Five electrons on a sphere

Five electrons move on a continuous sphere of radius R = 1 bohr. In units of R and ħ²/mR², and with angular momenta l, H = Σ½lᵢ² + ΣV over ten pairs, with V = 1/r along the chord r. E is the lowest level of symmetry ⁴Fᵉ.

Bounds are rounded outwards (lower ones down, upper ones up). Gaps come from the printed numbers.

Shells l = 0, 1, 2, 3, … have energies 0, 1, 3, 6, … This symmetry first occurs in the configuration s²p²d, and has 1, 1, 7, 5, 3, 8, 13, … multiplets at kinetic energies 5, 7, 8, 9, 10, 11, 12, … So r ≤ 2 gives E ≥ 5 + 10 × 0.5 = 10.

In Legendre polynomials 1/r = ΣPₖ and r = 4/3 − (4/5)P₁ − (4/21)P₂ − (4/45)P₃ − … By exchange symmetry and angular momentum J, that state and the first of some other symmetries have these numbers of pairs.
pair | J | ⟨1/r⟩ = ⟨P₀⟩ + ⟨P₁⟩ + … | ⟨r⟩ | ⁴Fᵉ | ⁴Dᵉ | ²Gᵉ | ²Dᵉ
s², symmetric | 0 | 1 | 4/3 | 1 | 1 | 1 | 0
sp, antisymmetric | 1 | 1 − 1/3 = 2/3 | 8/5 | 3 | 3 | 3 | 3
sp, symmetric | 1 | 1 + 1/3 = 4/3 | 16/15 | 1 | 1 | 1 | 1
sd, antisymmetric | 2 | 1 + 0 − 1/5 = 4/5 | 48/35 | 3/2 | 3/2 | 3/2 | 0
sd, symmetric | 2 | 1 + 0 + 1/5 = 6/5 | 136/105 | 1/2 | 1/2 | 1/2 | 0
p², antisymmetric | 1 | 1 + 0 − 1/5 = 4/5 | 48/35 | 1 | 1 | 0 | 3
p², symmetric | 0 | 1 + 0 + 2/5 = 7/5 | 44/35 | 0 | 0 | 0 | 1/3
p², symmetric | 2 | 1 + 0 + 1/25 = 26/25 | 232/175 | 0 | 0 | 1 | 8/3
pd, antisymmetric | 1 | 1 − 1/15 + 1/5 − 9/35 = 92/105 | 48/35 | 0 | 9/10 | 0 | 0
pd, antisymmetric | 2 | 1 + 1/5 − 1/5 − 3/35 = 32/35 | 128/105 | 2/3 | 1/6 | 0 | 0
pd, antisymmetric | 3 | 1 − 2/5 + 2/35 − 3/245 = 158/245 | 1208/735 | 4/3 | 14/15 | 3/2 | 0
pd, symmetric | 3 | 1 + 2/5 + 2/35 + 3/245 = 72/49 | 736/735 | 0 | 0 | 1/2 | 0
For ⁴Fᵉ, first order is 5 + 1 × (1.0000 + 2.0000 + 1.3333 + 1.2000 + 0.6000 + 0.8000 + 0.6095 + 0.8599), so E ≤ 13.403. Bazley's V ≥ Π(ΠV⁻¹Π)⁻¹Π, with Π projecting on this configuration, puts 1/⟨r⟩ for ⟨1/r⟩, giving 5 + 1 × (0.7500 + 1.8750 + 0.9375 + 1.0938 + 0.3860 + 0.7292 + 0.5469 + 0.8113) ≈ 12.130, but the untouched levels start at 7, so only that much is proved.

Projecting V + c on all products under a kinetic cut leaves the others above cut − 10c. For example 1/(V + 0.8) ≈ 0.621 − 0.218P₁ − 0.108P₂ − 0.0637P₃ − … Against Rayleigh–Ritz there, relative to the Coulomb shift 8.07:
cut | multiplets | c | lower | upper | gap | time
8 | 2 | 0 | 8.000 | 13.358 | 66% | 30 ms
9 | 9 | 0 | 9.000 | 13.225 | 52% | 90 ms
12 | 25 | 0 | 12.000 | 13.142 | 14% | 0.15 s
15 | 72 | 0.1 | 12.815 | 13.101 | 3.5% | 0.37 s
18 | 161 | 0.4 | 12.887 | 13.081 | 2.4% | 0.70 s
22 | 332 | 0.8 | 12.922 | 13.071 | 1.8% | 4.4 s (with set-up for all rows)
At the last cut c = 0 would give 12.892. Altogether 12.922 ≤ E ≤ 13.071. In the trial state's main configurations, the projected (and trial) state has weight 0.952 (0.931) in s²p²d, 0.022 (0.031) in sp²d², 0.011 (0.016) in p⁴d, 0.007 (0.010) in sp³f and 0.002 (0.004) in spd²f, and its pairs average P₁ ≈ −0.140 (−0.144), P₂ ≈ −0.062 (−0.066) and P₃ ≈ −0.008 (−0.011).

The same method encloses those other symmetries' lowest levels.
symmetry | first in | first order | lowest level | against E
⁴Dᵉ | s²p²d | 5 + 1 × (1.0000 + 2.0000 + 1.3333 + 1.2000 + 0.6000 + 0.8000 + 0.7886 + 0.1524 + 0.6019) ≈ 13.476 | [12.94, 13.13] | order undecided
²Gᵉ | s²p²d | 5 + 1 × (1.0000 + 2.0000 + 1.3333 + 1.2000 + 0.6000 + 1.0400 + 0.9673 + 0.7347) ≈ 13.875 | [13.16, 13.45] | 0.089 to 0.528 above
²Dᵉ | sp⁴ | 4 + 1 × (2.0000 + 1.3333 + 2.4000 + 0.4667 + 2.7733) ≈ 12.973 | [12.13, 12.38] | 0.542 to 0.941 below